Barta's rule for the spin-1/2 XXZ model on two tetrahedra that share an edge

The bonds ⟨ij⟩ are 1–2, 1–3, 1–4, 2–3, 2–4, 3–4, 3–5, 3–6, 4–5, 4–6, 5–6. H = Σ J [SᵢˣSⱼˣ + SᵢʸSⱼʸ + Δ SᵢᶻSⱼᶻ], in the sector whose total Sᶻ is N below its maximum. Does Barta's rule, that E₀ ≥ min Hψ/ψ for positive ψ, apply to the lowest level E₀ of the sector named? Enclose that level.
  (a) N = 2; J = 4; Δ = 0; even under the site swap (1 2)(3 4)(5 6), even under the site swap (1 5)(2 6)(3 4) and even under the site swap (1 6)(2 5)(3 4)
  (b) N = 2; J = 8 on 3–4 and 4 elsewhere; Δ = −1/2; even under the site swap (1 2)(3 4)(5 6), even under the site swap (1 5)(2 6)(3 4) and even under the site swap (1 6)(2 5)(3 4)

Bounds are rounded outwards (lower ones down, upper ones up). Percentages come from the rounded numbers as printed.

(a) The amplitudes (with their weights) are ψ₁ on ↓↓↑↑↑↑ (2), ψ₂ on ↓↑↓↑↑↑ (8), ψ₃ on ↓↑↑↑↓↑ (2), ψ₄ on ↓↑↑↑↑↓ (2), ψ₅ on ↑↑↓↓↑↑ (1). The weight w counts the configurations that share an amplitude, up to a sign. H is symmetric for the squared norm Σ wψ², and ⟨H⟩ = Σ wψ(Hψ)/Σ wψ². Now
  (Hψ)₁ = 8ψ₂
  (Hψ)₂ = 2ψ₁ + 4ψ₂ + 2ψ₃ + 2ψ₄ + 2ψ₅
  (Hψ)₃ = 8ψ₂ + 4ψ₄
  (Hψ)₄ = 8ψ₂ + 4ψ₃
  (Hψ)₅ = 16ψ₂
The rule needs every off-diagonal element of H to be negative or zero. Around ψ₃ → ψ₂ → ψ₄ → ψ₃ the elements are 8, 2, 4. An odd number are positive, and changing the signs of amplitudes keeps the elements' product. So they cannot all be made negative, and the rule does not apply.

For an upper bound, ψ = (5, −4, 3, 3, 10) has Hψ = (−32, 26, −20, −20, −64) and ⟨H⟩ = (−320 − 832 − 120 − 120 − 640)/(50 + 128 + 18 + 18 + 100) = −1016/157 ≤ −6.4713. Yet (2, 3, 3, 3, 3) goes to (24, 34, 36, 36, 48), from which the rule would give the false E₀ ≥ 34/3.

Making every off-diagonal element negative can only lower E₀, as replacing ψ by |ψ| shows, and then the rule holds. That matrix maps (3, 3, 5, 5, 6) to (−24, −26, −44, −44, −48), so E₀ ≥ −44/5 = −8.8. Completing squares keeps the signs:
  ⟨ψ|H + 13/2|ψ⟩ = (1/13)(13ψ₁ + 16ψ₂)² + (1/26)(32ψ₂ + 13ψ₅)² + (1/13)(16ψ₂ + 13ψ₃ + 8ψ₄)² + (4/221)(17ψ₂ + 20ψ₄)² + (185/221)ψ₄² ≥ 0,
so E₀ ≥ −13/2.

Hence −6.5 ≤ E₀ ≤ −6.4713, a gap of 0.44% of the trial energy's depth below the best unsymmetrized configuration (at 0). Numerically (uncertified) E₀ ≈ −6.4721, so the lower bound has 97% of the slack.

(b) Now
  (Hψ)₁ = −2ψ₁ + 8ψ₂
  (Hψ)₂ = 2ψ₁ + 7ψ₂ + 2ψ₃ + 2ψ₄ + 2ψ₅
  (Hψ)₃ = 8ψ₂ + 4ψ₄
  (Hψ)₄ = 8ψ₂ + 4ψ₃
  (Hψ)₅ = 16ψ₂ + 2ψ₅
Around ψ₃ → ψ₂ → ψ₄ → ψ₃ the elements are 8, 2, 4, so again the rule does not apply.

For an upper bound, ψ = (12, −5, 4, 4, 11) has Hψ = (−64, 27, −24, −24, −58) and ⟨H⟩ = (−1536 − 1080 − 192 − 192 − 638)/(288 + 200 + 32 + 32 + 121) = −3638/673 ≤ −5.4056. Yet (1, 2, 1, 1, 3) goes to (14, 26, 20, 20, 38), from which the rule would give the false E₀ ≥ 38/3.

With its off-diagonal elements made negative, H maps (3, 2, 4, 4, 4) to (−22, −16, −32, −32, −24), so E₀ ≥ −8. Better,
  ⟨ψ|H + 11/2|ψ⟩ = (1/7)(7ψ₁ + 16ψ₂)² + (1/30)(32ψ₂ + 15ψ₅)² + (1/11)(16ψ₂ + 11ψ₃ + 8ψ₄)² + (3/209)(16ψ₂ + 19ψ₄)² + (4684/1995)ψ₂² ≥ 0,
so E₀ ≥ −11/2.

Hence −5.5 ≤ E₀ ≤ −5.4056, a gap of 2.8% of the trial energy's depth below the best unsymmetrized configuration (at −2). Numerically E₀ ≈ −5.4104, so the lower bound has 95% of the slack.